Certifying the spin gap of a C₁₀H₁₀ hydrocarbon with one triangle in the Hubbard model

The molecule is C₁₀H₁₀, with the SMILES C=CC(=C)C=C1C=C1C=C. Its 10 carbons, numbered in that order, have one π orbital each, and the 10 bonds are 1–2–3–4, 5–6–7–8–9–10, 3–5 and 6–8. The Hamiltonian is H = −t Σ hᵢⱼ + U Σ nᵢ↑nᵢ↓, where hᵢⱼ = Σσ (c†ᵢσ cⱼσ + h.c.) hops along a bond. Here t = 1 and U = 1, so energies are in units of t.

For 10 π electrons in this finite lattice model, E(S) is the lowest energy with total spin S. Which spin lies lowest, and by how much?

Bounds are rounded outwards (lower ones down, upper ones up). Gaps and percentages come from the rounded numbers.

The Hückel levels are −2.387, −1.818, −1.086, −0.746, −0.170, 0.562, 0.696, 1.275, 1.667 and 2.007, so 10 free electrons close a shell below a gap of 0.732. Atom by atom, the frontier orbitals are (0.11, 0.02, −0.11, −0.62, 0.58, 0.20, −0.29, −0.25, 0.04, 0.26) at −0.170 and (0.25, −0.14, −0.17, 0.30, −0.07, 0.21, 0.36, −0.41, −0.33, 0.59) at 0.562. The odd ring on atoms 6, 7 and 8 puts the graph outside Lieb's theorem. The table has the first four of the six possible spins.

S | multiplets | free electrons | E(S) ≤ (Lanczos vector)
0 | 19,404 | −12.41 | −10.065
1 | 29,700 | −11.68 | −9.497
2 | 12,375 | −10.24 | −8.374
3 | 1,925 | −7.88 | −6.460

The trial states suggest Δ = E(1) − E(0) ≈ 0.568, but a positive lower bound on Δ needs a lower bound on E(1) above −10.065. We minimize ⟨H⟩ over moments for which ⟨A†B⟩ is a positive semidefinite matrix, and verify the dual solution in interval arithmetic. The sector enters as ⟨A†Z⟩ = 0 for Z = Σnᵢ − 10 and the total Sᶻ − S and S⁺, which annihilate a multiplet's top state. Rung 0 draws A and B from 1, cᵢσ, nᵢ, nᵢ↑nᵢ↓, cᵢ↑cᵢ↓ and the spins Sᵢ, and each later rung adds a family, all together with adjoints, spin-rotated images and i ↔ j.

rung | added | moments | seconds | E(0) ≥ | E(1) ≥ | Δ ≥ | Δ ≤
0 | – | 335 and 615 | 0.4 | −12.113 | −11.516 | −1.451 | 2.616
1 | nᵢ↓cᵢ↑ on the 10 atoms | 470 and 885 | 0.7 | −10.218 | −9.706 | 0.359 | 0.721
2 | Sᶻᵢcⱼ↑ + S⁻ᵢcⱼ↓ on the 10 bonds | 951 and 1886 | 4.5 | −10.115 | −9.579 | 0.486 | 0.618
3 | Sᶻᵢcₖ↑ + S⁻ᵢcₖ↓ on the 10 pairs i, k two bonds apart | 1718 and 3585 | 25 | −10.091 | −9.555 | 0.510 | 0.594

Rung 1 is the first to prove Δ > 0, and the last bracket is 15% as wide as the expected gap. For the other spins, rung 1 without the condition on S⁺ gives E(S) ≥ −8.510 for all S ≥ 2. So the ground state is a singlet, and these bounds put every other spin at least 0.510 higher. The differences of each rung's two lower bounds, 0.512, 0.536 and 0.536 from rung 1 on, are only estimates. At rung 2, a rotation-invariant mixture with only ⟨S²⟩ ≥ 2 has 951 moments and gives E(1) ≥ −10.115, a loss of 0.536. Keeping Sᶻ = 1 but dropping the condition on S⁺ gives −9.579, with no loss at these digits.

Some uncertified moments at rung 3, beside the trial states', are:

moment | S = 0, optimum | S = 0, trial | S = 1, optimum | S = 1, trial
⟨Sᶻ₁⟩ | 0.000 | 0.000 | 0.043 | 0.008
⟨Sᶻ₂⟩ | 0.000 | 0.000 | 0.014 | 0.007
⟨Sᶻ₃⟩ | 0.000 | 0.000 | 0.003 | −0.013
⟨Sᶻ₄⟩ | 0.000 | 0.000 | 0.256 | 0.249
⟨Sᶻ₅⟩ | 0.000 | 0.000 | 0.168 | 0.183
⟨Sᶻ₆⟩ | 0.000 | 0.000 | 0.025 | 0.016
⟨Sᶻ₇⟩ | 0.000 | 0.000 | 0.118 | 0.134
⟨Sᶻ₈⟩ | 0.000 | 0.000 | 0.123 | 0.140
⟨h₁₂⟩ | 1.774 | 1.781 | 1.675 | 1.750
⟨h₂₃⟩ | 0.797 | 0.788 | 0.875 | 0.815
⟨h₃₄⟩ | 1.501 | 1.518 | 1.228 | 1.284
⟨h₃₅⟩ | 0.954 | 0.942 | 1.111 | 1.132
⟨h₅₆⟩ | 1.374 | 1.385 | 1.059 | 1.018
⟨h₆₇⟩ | 0.972 | 0.959 | 1.280 | 1.338
⟨h₆₈⟩ | 0.781 | 0.785 | 0.769 | 0.781
⟨h₇₈⟩ | 1.420 | 1.437 | 0.925 | 0.836
electrons per orbital at −0.746 | 1.969 | 1.969 | 1.929 | 1.961
electrons per orbital at −0.170 | 1.926 | 1.955 | 1.054 | 1.006
electrons per orbital at 0.562 | 0.061 | 0.039 | 0.904 | 0.981
electrons per orbital at 0.696 | 0.041 | 0.036 | 0.114 | 0.052

For other values of U the first rungs give these lower bounds on Δ.

U | E(0) ≤ | E(1) ≤ | difference | rung 1 | rung 2
2 | −8.150 | −7.705 | 0.445 | −0.078 | 0.242
4 | −5.520 | −5.242 | 0.278 | −0.642 | −0.073
8 | −3.135 | −2.985 | 0.150 | −0.780 | −0.165
16 | −1.629 | −1.552 | 0.077 | −0.531 | −0.105